N-representability conditions along a potential curve: starting from one C–C σ bond and two C–H σ bonds of azetidine

We compare three geometries.
A. Azetidine (C₃H₇N, SMILES C1CNC1, with its heavy atoms numbered from the left). Bond lengths in Å: C1–C4 1.53; C4–H10 1.10; C4–H11 1.09.
B. Azetidine, with its C4–H11 bond stretched from 1.09 to 1.45 Å. Bond lengths in Å: C1–C4 1.53; C4–H10 1.10.
C. Azetidine, with its C4–H11 bond stretched from 1.09 to 2.40 Å. Bond lengths in Å: C1–C4 1.53; C4–H10 1.10.

We keep 6 electrons in 6 atom-centred combinations of RHF/6-31G orbitals, and freeze the other 26. They are 1 = sp(C1→C4), 2 = sp(C4→C1), 3 = sp(C4→H10), 4 = s(H10), 5 = sp(C4→H11), 6 = s(H11).

H = Σ h_pq E_pq + ½ Σ (pq|rs)(E_pq E_rs − δ_qr E_ps), where E_pq = a_p†a_q + b_p†b_q, and a and b annihilate up and down electrons. Our bounds are for this finite model, defined by these rounded integrals, with h_pq = h_qp, (pq|rs) = (qp|rs) = (rs|pq) and all others zero. Repulsion integrals under 15 were replaced by their mean field. All energies are in millihartree. H leaves out the nuclear repulsion and the frozen electrons' energy, which change with the geometry, so only the gaps can be compared between geometries. Each integral is given at A/B/C.
h11 = −2176/−2137/−2042, h22 = −2887/−2800/−2652, h33 = −2914/−2834/−2698, h44 = −2157/−2118/−2040, h55 = −2918/−2748/−2434, h66 = −2134/−1928/−1512, h12 = −420/−423/−417, h13 = −53/−56/−45, h14 = −52/−53/−53, h15 = −30/−19/33, h16 = −49/−35/−12, h23 = −68/−92/−129, h24 = −71/−71/−65, h25 = −60/−45/−15, h26 = −64/−10/1, h34 = −376/−386/−403, h35 = −85/−72/−46, h36 = −52/−20/3, h45 = −53/−36/49, h46 = −66/−43/−16, h56 = −374/−189/−30
(11|11) = 779/779/777, (11|22) = 475/477/478, (11|33) = 360/357/350, (11|44) = 253/253/252, (11|55) = 358/350/338, (11|66) = 249/223/173, (22|22) = 786/794/804, (22|33) = 650/647/637, (22|44) = 374/373/368, (22|55) = 651/621/575, (22|66) = 375/315/221, (33|33) = 803/814/826, (33|44) = 491/495/498, (33|55) = 659/628/584, (33|66) = 376/316/221, (44|44) = 807/809/814, (44|55) = 377/367/351, (44|66) = 260/232/177, (55|55) = 807/733/603, (55|66) = 493/405/264, (66|66) = 811/723/594
(23|23) = 68/66/60, (25|25) = 68/63/57, (35|35) = 70/65/63
(11|12) = 16/15/0, (11|13) = −20/−22/−26, (11|15) = −22/−24/−23, (11|23) = 21/22/20, (11|24) = 15/15/16, (11|25) = 19/0/0, (11|26) = 15/0/0, (11|35) = −26/−26/−26, (22|12) = 18/19/21, (22|23) = 27/27/24, (22|24) = 21/23/26, (22|25) = 26/20/0, (22|26) = 22/0/0, (22|34) = −21/−20/−19, (22|35) = −25/−26/−28, (22|36) = 17/0/0, (22|45) = 17/16/0, (22|56) = −21/−24/−23, (33|13) = 18/20/23, (33|23) = 25/23/15, (33|25) = −31/−33/−33, (33|26) = 19/0/0, (33|35) = 27/20/0, (33|36) = 20/0/0, (33|56) = −23/−25/−23, (44|23) = 22/21/17, (44|24) = −18/−20/−24, (44|25) = −25/−25/−25, (44|34) = 25/24/21, (44|35) = 23/0/0, (44|45) = −21/−28/−33, (55|13) = 15/15/0, (55|15) = 18/16/0, (55|23) = −29/−23/0, (55|24) = 18/18/16, (55|25) = 23/26/19, (55|34) = −22/−18/0, (55|35) = 29/32/24, (55|45) = 21/20/0, (66|23) = −25/−18/0, (66|25) = 20/20/0, (66|26) = −20/0/0, (66|35) = 23/24/18, (66|36) = −22/0/0, (66|56) = 26/0/0
(23|35) = 0/0/−17, (25|35) = 0/0/16

We want one set of conditions that bounds the energy E of the lowest singlet well at all three geometries. Which are needed where? The variational 2-RDM (two-electron reduced density matrix) lower bound, or bootstrap, is a semidefinite program. Its unknowns are the one- and two-body moments (expectation values), and it minimizes ⟨H⟩ under conditions that the true state meets. The moments that it finds, the minimizer, need not be those of any state. They can be taken real, and averaged over spin rotations. We start with the sum rules ⟨N⟩ = 6, ⟨E_pq N⟩ = 6⟨E_pq⟩ and ⟨S²⟩ = 0, and with ⟨O†O⟩ ≥ 0 for every O that removes two electrons (the P condition), adds two (Q) or moves one (G). At each step we try further conditions, going on to larger ones, up to a limit, if none gains much. We shortlist them by their results, and from that list keep the cheapest that lowers the largest gap at least three quarters as much as the best.

For orbital 1, say, α1 = a1†a1, β1 = b1†b1, α1′ = 1 − α1, n1 = E11, q1 = n1 − 1, S1 is its spin, and s1 projects on single occupation. Numbers are computed in floating point unless they are called proved. Proved bounds are rounded outwards. Unproved energies and gains can be off by 1 in their last digit, as we round them so that they add up. Working uses the printed numbers, an expectation value given without working uses the unrounded moments, and a 0 may be a small number rounded.

The upper bounds come from trial states. Their main configurations are given as the number of electrons in each orbital, with their weights rounded down.
At A, the lowest singlet eigenvector is at −10915.331, with 111111 20.6%, 111120 9.1%, 112011 8.7%, 021111 7.1%, 201111 6.8%, 110211 5.4%.
At B, the lowest singlet eigenvector is at −10315.046, with 111111 22.9%, 112011 9.9%, 021111 7.9%, 201111 7.6%, 111120 6.3%, 110211 6.0%.
At C, the lowest singlet eigenvector is at −9419.827, with 111111 29.3%, 112011 12.4%, 201111 10.0%, 021111 9.8%, 110211 7.7%, 202011 4.8%.

Step 1. P, Q and G leave gaps of 3.867, 4.230 and 6.664.

We look at A. We show a few of the moments, rounded, in units of 10⁻⁴. We mostly pick ones that differ a lot from the trial state's, or that a test below depends on.
moment | meaning | trial state | minimizer
S1·S2 | spin correlation of sp(C1→C4) and sp(C4→C1) | −4432 | −4488
S2·S3 | spin correlation of sp(C4→C1) and sp(C4→H10) | 127 | 154
S2·S5 | spin correlation of sp(C4→C1) and sp(C4→H11) | 126 | 149
S3·S5 | spin correlation of sp(C4→H10) and sp(C4→H11) | 129 | 157
S4·S6 | spin correlation of s(H10) and s(H11) | 130 | 156
E32² | a pair from sp(C4→C1) to sp(C4→H10) | −58 | −95
E52² | a pair from sp(C4→C1) to sp(C4→H11) | −58 | −99
Against the trial state, the minimizer changes the terms of H that move no electrons by −6.68. Among the others, it saves most on moving a pair from sp(C4→C1) to sp(C4→H11) (−0.28), then a pair from sp(C4→C1) to sp(C4→H10) (−0.25), then a pair from sp(C4→H10) to sp(C4→H11) (−0.24).

To find the numbered tests, we scan thousands of simple inequalities at the minimizer, and pick a few that it breaks, favouring short ones with a large estimated gain. For contrast, we sometimes add one that it meets.

Erdahl's T1 condition is ⟨O†O + OO†⟩ ≥ 0 for any sum O of products of three annihilators. The three-body terms cancel.
(1) This tests the amplitude for moving two electrons from sp(C4→C1) and sp(C4→H11) to sp(C1→C4) and s(H11) with the T1 operators u = a1a2b5, v = a1b1a6 and w = a1b2a5, writing (u,v) for ⟨u†v + vu†⟩.
(u,u) = ⟨α1α2β5 + α1′α2′β5′⟩ = ⟨¼ + ¼ q1q2 + ¼ q1q5 + ¼ q2q5 + ⅓ S1·S2 − ⅓ S1·S5 − ⅓ S2·S5⟩ = 2500 + ¼(−4011) + ¼(214) + ¼(−215) + ⅓(−4488) − ⅓(−150) − ⅓(149) ≈ 1.3
(v,v) = ⟨α1β1α6 + α1′β1′α6′⟩ = ⟨½ − ½ s1 + ½ q1q6⟩ = 5000 − ½(5986) + ½(−215) = 1899.5
(w,w) = ⟨α1β2α5 + α1′β2′α5′⟩ = ⟨¼ + ¼ q1q2 + ¼ q1q5 + ¼ q2q5 − ⅓ S1·S2 + ⅓ S1·S5 − ⅓ S2·S5⟩ = 2500 + ¼(−4011) + ¼(214) + ¼(−215) − ⅓(−4488) + ⅓(−150) − ⅓(149) ≈ 2893
(u,v) = ⟨−a6†b1†b5a2⟩ = ⟨−⅙ E12E65 − ⅓ E62E15⟩ = −⅙(9187) − ⅓(−4780) ≈ 62
(u,w) = ⟨−a2†b5†b2a5⟩ = ⟨⅔ S2·S5⟩ = ⅔(149) ≈ 99
(v,w) = ⟨a6†b1†b2a5⟩ = ⟨⅓ E12E65 + ⅙ E62E15⟩ = ⅓(9187) + ⅙(−4780) ≈ 2266
For O = 10u + v − w, (O,O) = 100(1.3) + 1899.5 + 2893 + 20(62) − 20(99) − 2(2266) = −349.5, which is impossible. The trial state gives 468.

(2) The spin of sp(C4→C1) can couple to sp(C1→C4) only while that holds one electron, and S1·S2 is −¾ in a singlet and ¼ in a triplet. So S1·S2 ≥ −¾ s1.
⟨¾ s1 + S1·S2⟩ = ¾(5985.9) + (−4488) = 1.425, so it holds. The trial state gives 13.7.

We look at B.
moment | meaning | trial state | minimizer
S1·S2 | spin correlation of sp(C1→C4) and sp(C4→C1) | −4423 | −4485
S2·S5 | spin correlation of sp(C4→C1) and sp(C4→H11) | 160 | 206
S3·S5 | spin correlation of sp(C4→H10) and sp(C4→H11) | 159 | 211
S4·S6 | spin correlation of s(H10) and s(H11) | 155 | 209
E32² | a pair from sp(C4→C1) to sp(C4→H10) | −56 | −112
Against the trial state, the minimizer changes the terms of H that move no electrons by −7.68. Among the others, it saves most on moving a pair from sp(C4→C1) to sp(C4→H10) (−0.37), then a pair from sp(C4→C1) to sp(C4→H11) (−0.20), then a pair from sp(C4→H10) to sp(C4→H11) (−0.18).

(3) This tests the amplitude for moving two electrons from sp(C1→C4) and sp(C4→H11) to sp(C4→C1) and s(H11) with the T1 operators u = a1a2b5, v = a1b2a5 and w = a2b2a6.
(u,u) = ⟨α1α2β5 + α1′α2′β5′⟩ = ⟨¼ + ¼ q1q2 + ¼ q1q5 + ¼ q2q5 + ⅓ S1·S2 − ⅓ S1·S5 − ⅓ S2·S5⟩ = 3
(v,v) = ⟨α1β2α5 + α1′β2′α5′⟩ = ⟨¼ + ¼ q1q2 + ¼ q1q5 + ¼ q2q5 − ⅓ S1·S2 + ⅓ S1·S5 − ⅓ S2·S5⟩ = 2854
(w,w) = ⟨α2β2α6 + α2′β2′α6′⟩ = ⟨½ − ½ s2 + ½ q2q6⟩ = 2124
(u,v) = ⟨−a2†b5†b2a5⟩ = ⟨⅔ S2·S5⟩ = 137
(u,w) = ⟨a6†b2†b5a1⟩ = ⟨⅙ E21E65 + ⅓ E61E25⟩ = 80
(v,w) = ⟨a2†a6†a5a1⟩ = ⟨⅙ E21E65 − ⅙ E61E25⟩ = 2386
For O = 6u − v + w, (O,O) = 36(3) + 2854 + 2124 − 12(137) + 12(80) − 2(2386) = −370, which is impossible. The trial state gives 159. Mixing in 370/529 ≈ 70% of the trial state would repair it, so alone it can close at most that much of the gap.

We look at C.
moment | meaning | trial state | minimizer
S1·S2 | spin correlation of sp(C1→C4) and sp(C4→C1) | −4395 | −4482
S2·S5 | spin correlation of sp(C4→C1) and sp(C4→H11) | 226 | 362
S3·S5 | spin correlation of sp(C4→H10) and sp(C4→H11) | 215 | 359
S4·S6 | spin correlation of s(H10) and s(H11) | 160 | 287
E32 | an electron from sp(C4→C1) to sp(C4→H10) | 119 | 125
Against the trial state, the minimizer changes the terms of H that move no electrons by −11.23. Among the others, it saves most on moving an electron from sp(C4→C1) to sp(C4→H10) (−0.43), then a pair from sp(C4→C1) to sp(C4→H10) (−0.41), then an electron from sp(C4→C1) to sp(C4→H11) (−0.40).

(4) This tests the spins and occupations of sp(C1→C4), sp(C4→C1) and sp(C4→H11) with the T1 operators u = a1a2b5, v = a1b2a5 and w = a2a6b6.
(u,u) = ⟨α1α2β5 + α1′α2′β5′⟩ = ⟨¼ + ¼ q1q2 + ¼ q1q5 + ¼ q2q5 + ⅓ S1·S2 − ⅓ S1·S5 − ⅓ S2·S5⟩ = −2, which is already impossible
(v,v) = ⟨α1β2α5 + α1′β2′α5′⟩ = ⟨¼ + ¼ q1q2 + ¼ q1q5 + ¼ q2q5 − ⅓ S1·S2 + ⅓ S1·S5 − ⅓ S2·S5⟩ = 2747
(w,w) = ⟨α2α6β6 + α2′α6′β6′⟩ = ⟨½ − ½ s6 + ½ q2q6⟩ = 802
(u,v) = ⟨−a2†b5†b2a5⟩ = ⟨⅔ S2·S5⟩ = 241
(u,w) = ⟨−a6†b6†b5a1⟩ = ⟨−½ E61E65⟩ = 32
(v,w) = 0
For O = 15u − v − w, (O,O) = 225(−2) + 2747 + 802 − 30(241) − 30(32) + 2(0) = −5091, which is impossible. The trial state gives 1236.

T2 is like T1, but for products of a creator followed by two annihilators.
(5) This tests the amplitude for moving two electrons from s(H10) and sp(C4→H11) to sp(C4→H10) and s(H11) with the T2 operators u = E46a6, v = E35a6 and w = E36a6.
(u,u) = ⟨½ − ½ s6 − ½ q4q6⟩ = 830
(v,v) = ⟨½ − ½ q3q5 − ½ q3q6 + ½ q5q6 − 2 S3·S5⟩ = 3607
(w,w) = ⟨½ − ½ s6 − ½ q3q6⟩ = 613
(u,v) = ⟨½ E64E35⟩ = −1640
(u,w) = ⟨−½ E43q6⟩ = −320
(v,w) = ⟨½ E65n6 + ½ E35E63⟩ = 114
For O = 7u + 3v + 3w, (O,O) = 49(830) + 9(3607) + 9(613) + 42(−1640) + 42(−320) + 18(114) = −1618, which is impossible. The trial state gives 1641. So alone it can close at most 1618/3259 ≈ 50% of the gap.

Braces limit O to some orbitals. Three sets in braces give the orbitals for each of O's three factors. Doublet or quartet limits O to that spin. We can ask that a few orbitals have a positive reduced density matrix, with only the electron numbers and spins that the other orbitals can complete. Its higher moments are new unknowns, shared with any other condition on those orbitals.
A condition's cost is its number of Lagrange multipliers: one for an equation or inequality, and r(r + 1)/2 for each spin block with r rows, which makes 2034 for P, Q and G. Its gain is the rise in the bound when we add it and solve again.
To search for good orbitals for a type of condition, we estimate the gains of many choices at one geometry, solve with up to three of the most promising, and list the best at that geometry. Other candidates may just take the orbitals of a numbered test. In all we solve with 24 conditions, and list 14.
condition | cost | gain at A | gain at B | gain at C | largest gap
(3) alone | 1 | 0.183 | 0.216 | 0.231 | 6.433
(5) alone | 1 | 0.000 | 0.000 | 0.158 | 6.506
(1) with any coefficients | 6 | 0.120 | 0.114 | 0.561 | 6.103
(5) with any coefficients | 6 | 0.000 | 0.041 | 0.161 | 6.503
(4) with any coefficients | 6 | 0.069 | 0.133 | 0.589 | 6.075
T1 on {1}{1,2}{5,6} | 24 | 0.335 | 0.169 | 0.659 | 6.005
T1 on {2}{1,2}{5,6} | 24 | 0.352 | 0.237 | 0.723 | 5.941
T2 on {5,6} | 39 | 0.000 | 0.000 | 0.016 | 6.648
T2 on {1,2}†{6}{1,2,6} | 65 | 0.089 | 0.073 | 0.359 | 6.305
density matrix of {1,2,5} | 105 | 0.401 | 0.475 | 1.075 | 5.589
T1 on {1,2,5,6} | 220 | 0.890 | 0.921 | 1.475 | 5.189
doublet T2 on {5}†{2,3,5}{1,4,5,6} | 276 | 0.269 | 0.323 | 1.006 | 5.658
quartet T2 on {3,4,5,6} | 300 | 0.988 | 0.946 | 1.328 | 5.336
quartet T2 on {1,2,5,6} | 300 | 0.886 | 0.923 | 1.476 | 5.188
We keep T1 on {1,2,5,6}, and the gaps become 2.977, 3.309 and 5.189.

Step 2. The largest gap is at C.
moment | meaning | trial state | minimizer
S3·S4 | spin correlation of sp(C4→H10) and s(H10) | −4337 | −4406
S3·S5 | spin correlation of sp(C4→H10) and sp(C4→H11) | 215 | 362
S4·S6 | spin correlation of s(H10) and s(H11) | 160 | 293
E31 | an electron from sp(C1→C4) to sp(C4→H10) | 51 | 86
E52 | an electron from sp(C4→C1) to sp(C4→H11) | 640 | 663

(6) This tests the spins and occupations of sp(C4→H10), s(H10) and sp(C4→H11) with the T1 operators u = a3a4b5 and v = b3a4a5.
(u,u) = ⟨α3α4β5 + α3′α4′β5′⟩ = ⟨¼ + ¼ q3q4 + ¼ q3q5 + ¼ q4q5 + ⅓ S3·S4 − ⅓ S3·S5 − ⅓ S4·S5⟩ = 2500 + ¼(−4008) + ¼(−305) + ¼(196) + ⅓(−4406) − ⅓(362) − ⅓(−367) = 3.75
(v,v) = ⟨β3α4α5 + β3′α4′α5′⟩ = ⟨¼ + ¼ q3q4 + ¼ q3q5 + ¼ q4q5 − ⅓ S3·S4 − ⅓ S3·S5 + ⅓ S4·S5⟩ = 2500 + ¼(−4008) + ¼(−305) + ¼(196) − ⅓(−4406) − ⅓(362) + ⅓(−367) ≈ 2696
(u,v) = ⟨−a3†b5†b3a5⟩ = ⟨⅔ S3·S5⟩ = ⅔(362) ≈ 241
For O = 14u − v, (O,O) = 196(3.75) + 2696 − 28(241) = −3317, which is impossible. The trial state gives 1529.

We solve with 16 conditions, and list 6.
condition | cost | gain at A | gain at B | gain at C | largest gap
T1 on {3}{4}{5} | 4 | 0.062 | 0.083 | 0.313 | 4.876
T2 on {1,2} | 39 | 0.000 | 0.000 | 0.000 | 5.189
T1 on {3,4,5,6} | 220 | 0.843 | 0.872 | 1.164 | 4.025
doublet T2 on {3,5,6}†{3,4}{4,5} | 231 | 0.509 | 0.447 | 0.574 | 4.615
quartet T2 on {2,3,4,5} | 300 | 0.516 | 0.566 | 1.181 | 4.008
doublet T2 on {2,5,6}†{3,4}{3,4,5} | 300 | 0.319 | 0.387 | 0.611 | 4.578
We keep T1 on {3,4,5,6}, and the gaps become 2.134, 2.437 and 4.025.

Step 3. The largest gap is at C.
moment | meaning | trial state | minimizer
S2·S6 | spin correlation of sp(C4→C1) and s(H11) | −261 | −299
S3·S5 | spin correlation of sp(C4→H10) and sp(C4→H11) | 215 | 264
S4·S5 | spin correlation of s(H10) and sp(C4→H11) | −231 | −288
E52 | an electron from sp(C4→C1) to sp(C4→H11) | 640 | 669
E31E42 | electrons from sp(C1→C4) to sp(C4→H10) and from sp(C4→C1) to s(H10) | 77 | 140

(7) An odd number of electrons in sp(C4→H10), s(H10) and s(H11) leaves a net spin. With Y = q3 + q4 + q6 and T = S3 + S4 + S6, Y + 2Tz is odd, so its square is at least 1, and averaging over rotations gives 3Y² + 4T² ≥ 3.
⟨Y²⟩ = ⟨3 − s3 − s4 − s6 + 2 q3q4 + 2 q3q6 + 2 q4q6⟩ = 1597
⟨T²⟩ = ⟨¾ s3 + ¾ s4 + ¾ s6 + 2 S3·S4 + 2 S3·S6 + 2 S4·S6⟩ = 6306
⟨3Y² + 4T² − 3⟩ = 3(1597) + 4(6306) − 30000 = 15, so it holds. The trial state gives 72.

(8) This tests the amplitude for moving two electrons from sp(C4→H10) and sp(C4→H11) to sp(C4→C1) and s(H11) with the T1 operators u = a1a2a6, v = a3a4a6 and w = a1a3a5.
(u,u) = ⟨α1α2α6 + α1′α2′α6′⟩ = ⟨¼ + ¼ q1q2 + ¼ q1q6 + ¼ q2q6 + ⅓ S1·S2 + ⅓ S1·S6 + ⅓ S2·S6⟩ = 1
(v,v) = ⟨α3α4α6 + α3′α4′α6′⟩ = ⟨¼ + ¼ q3q4 + ¼ q3q6 + ¼ q4q6 + ⅓ S3·S4 + ⅓ S3·S6 + ⅓ S4·S6⟩ = 1
(w,w) = ⟨α1α3α5 + α1′α3′α5′⟩ = ⟨¼ + ¼ q1q3 + ¼ q1q5 + ¼ q3q5 + ⅓ S1·S3 + ⅓ S1·S5 + ⅓ S3·S5⟩ = 2461
(u,v) = ⟨a3†a4†a2a1⟩ = ⟨⅙ E31E42 − ⅙ E41E32⟩ = 3
(u,w) = ⟨a2†a6†a5a3⟩ = ⟨⅙ E23E65 − ⅙ E63E25⟩ = 74
(v,w) = ⟨−a4†a6†a5a1⟩ = ⟨−⅙ E41E65 + ⅙ E61E45⟩ = −49
For O = 20u − 18v − w, (O,O) = 400(1) + 324(1) + 2461 − 720(3) − 40(74) + 36(−49) = −3699, which is impossible. The trial state gives 2656.

T2′ extends T2 by letting each of its two squares add its own single annihilators, on any of the same orbitals, to O.
We solve with 40 conditions, and list 12. From a long list like this one we also drop some at random, but never the best of all at that geometry.
condition | cost | gain at A | gain at B | gain at C | largest gap
(8) with any coefficients | 6 | 0.002 | 0.006 | 0.103 | 3.922
(7) for every choice of orbitals | 20 | 0.000 | 0.000 | 0.000 | 4.025
T1 on {1,2,4} | 37 | 0.020 | 0.016 | 0.029 | 3.996
density matrix of {1,2,3} | 105 | 0.193 | 0.187 | 0.040 | 3.985
density matrix of {3,4,5} | 105 | 0.003 | 0.034 | 0.197 | 3.828
T1 on {1,2,3,4} | 220 | 0.617 | 0.505 | 0.516 | 3.509
T2 on {1,2,3}†{2,4}{3,4} | 276 | 0.214 | 0.199 | 0.000 | 4.025
T2′ on {3,4,5} | 606 | 0.000 | 0.008 | 0.127 | 3.898
quartet T2 on {1,2,3,4,5,6}†{1,4,6}{3,4,6} | 666 | 0.448 | 0.483 | 0.535 | 3.490
T1 on {1,2,3,4,5} | 875 | 0.806 | 0.871 | 1.686 | 2.339
quartet T2 on {1,2,3,4,5,6}†{1,3,4,5}{2,3,4,5} | 1830 | 0.863 | 0.992 | 1.982 | 2.043
T2 on {1,2,3,5,6}†{3,4}{2,4,5} | 1865 | 0.406 | 0.492 | 0.893 | 3.132
We keep T1 on {1,2,3,4,5}, and the gaps become 1.328, 1.566 and 2.339.

Step 4. The largest gap is at C.
moment | meaning | trial state | minimizer
S1·S5 | spin correlation of sp(C1→C4) and sp(C4→H11) | −242 | −276
S2·S5 | spin correlation of sp(C4→C1) and sp(C4→H11) | 226 | 256
S2·S6 | spin correlation of sp(C4→C1) and s(H11) | −261 | −293
E32 | an electron from sp(C4→C1) to sp(C4→H10) | 119 | 146
E65 | an electron from sp(C4→H11) to s(H11) | 6814 | 6823

We solve with 16 conditions, and list 8.
condition | cost | gain at A | gain at B | gain at C | largest gap
T2 on {5,6}†{1,4}{2,3,5} | 378 | 0.000 | 0.000 | 0.011 | 2.328
T2 on {1,2,3} | 423 | 0.000 | 0.000 | 0.000 | 2.339
T1 on {2,3,4,5,6} | 875 | 0.105 | 0.147 | 0.285 | 2.054
quartet T2 on {1,2,4,5,6} | 1275 | 0.038 | 0.056 | 0.200 | 2.139
doublet T2 on {1,2,3,5,6}†{5,6}{1,3,5,6} | 1830 | 0.023 | 0.033 | 0.190 | 2.149
all of T1 | 2695 | 0.860 | 0.795 | 1.055 | 1.284
quartet T2 on {1,2,3,4,5}†{1,3,4,5,6}{2,3,4,5,6} | 2850 | 0.537 | 0.582 | 0.748 | 1.591
doublet T2 on {1,2,3,4,5,6}†{3,4,5,6}{3,4,5,6} | 4656 | 0.181 | 0.188 | 0.428 | 1.911
We keep all of T1, and the gaps become 0.468, 0.771 and 1.284.

Step 5. The largest gap is at C.
moment | meaning | trial state | minimizer
S1·S5 | spin correlation of sp(C1→C4) and sp(C4→H11) | −242 | −266
S1·S6 | spin correlation of sp(C1→C4) and s(H11) | 193 | 214
S2·S6 | spin correlation of sp(C4→C1) and s(H11) | −261 | −284
E52 | an electron from sp(C4→C1) to sp(C4→H11) | 640 | 642
E65 | an electron from sp(C4→H11) to s(H11) | 6814 | 6806

We solve with 11 conditions, and list 7.
condition | cost | gain at A | gain at B | gain at C | largest gap
T1 on {1,2,3,4,6} | 875 | 0.000 | 0.000 | 0.000 | 1.284
quartet T2 | 4095 | 0.088 | 0.207 | 0.311 | 0.973
T2 on {2,3,5,6}†{4,5,6}{2,3,4,5,6} | 4236 | 0.000 | 0.000 | 0.040 | 1.244
doublet T2 on {1,2,3,4,5,6}†{5,6}{1,2,3,5,6} | 4656 | 0.005 | 0.091 | 0.276 | 1.008
T2′ on {2,3,4,5,6} | 10455 | 0.127 | 0.260 | 0.628 | 0.656
doublet T2 on {1,2,3,4,5,6}†{2,3,4,5,6}{2,3,4,5,6} | 11325 | 0.065 | 0.209 | 0.466 | 0.818
T2 on {1,2,3,4,5,6}†{1,4,5,6}{3,4,5,6} | 11421 | 0.039 | 0.133 | 0.427 | 0.857
We keep T2′ on {2,3,4,5,6}, and the gaps become 0.341, 0.511 and 0.656.

The non-parallelity error, the largest gap less the smallest, has gone from 2.797 to 0.315. For comparison, P, Q and G would leave 0.468, 0.771 and 1.284 with all of T1 at a cost of 2695, or 0.042, 0.071 and 0.109 with all of T2′ at a cost of 30201.

For the conditions that we kept, the Lagrange multipliers write H as a constant plus terms with nonnegative expectation values (a sum-of-squares certificate, too long to print). Rounding them and the trial states, checking in exact arithmetic and rounding the result outwards proves −10915.673 ≤ E(A) ≤ −10915.330, −10315.557 ≤ E(B) ≤ −10315.046 and −9420.483 ≤ E(C) ≤ −9419.827.
Evaluating the certificate in the trial state shows where the remaining gap at C is, rounded so as to add up: 0.005 in P, 0.011 in Q, 0.191 in G, 0.213 in all of T1 and 0.236 in T2′ on {2,3,4,5,6}. The other conditions have under 0.001 each.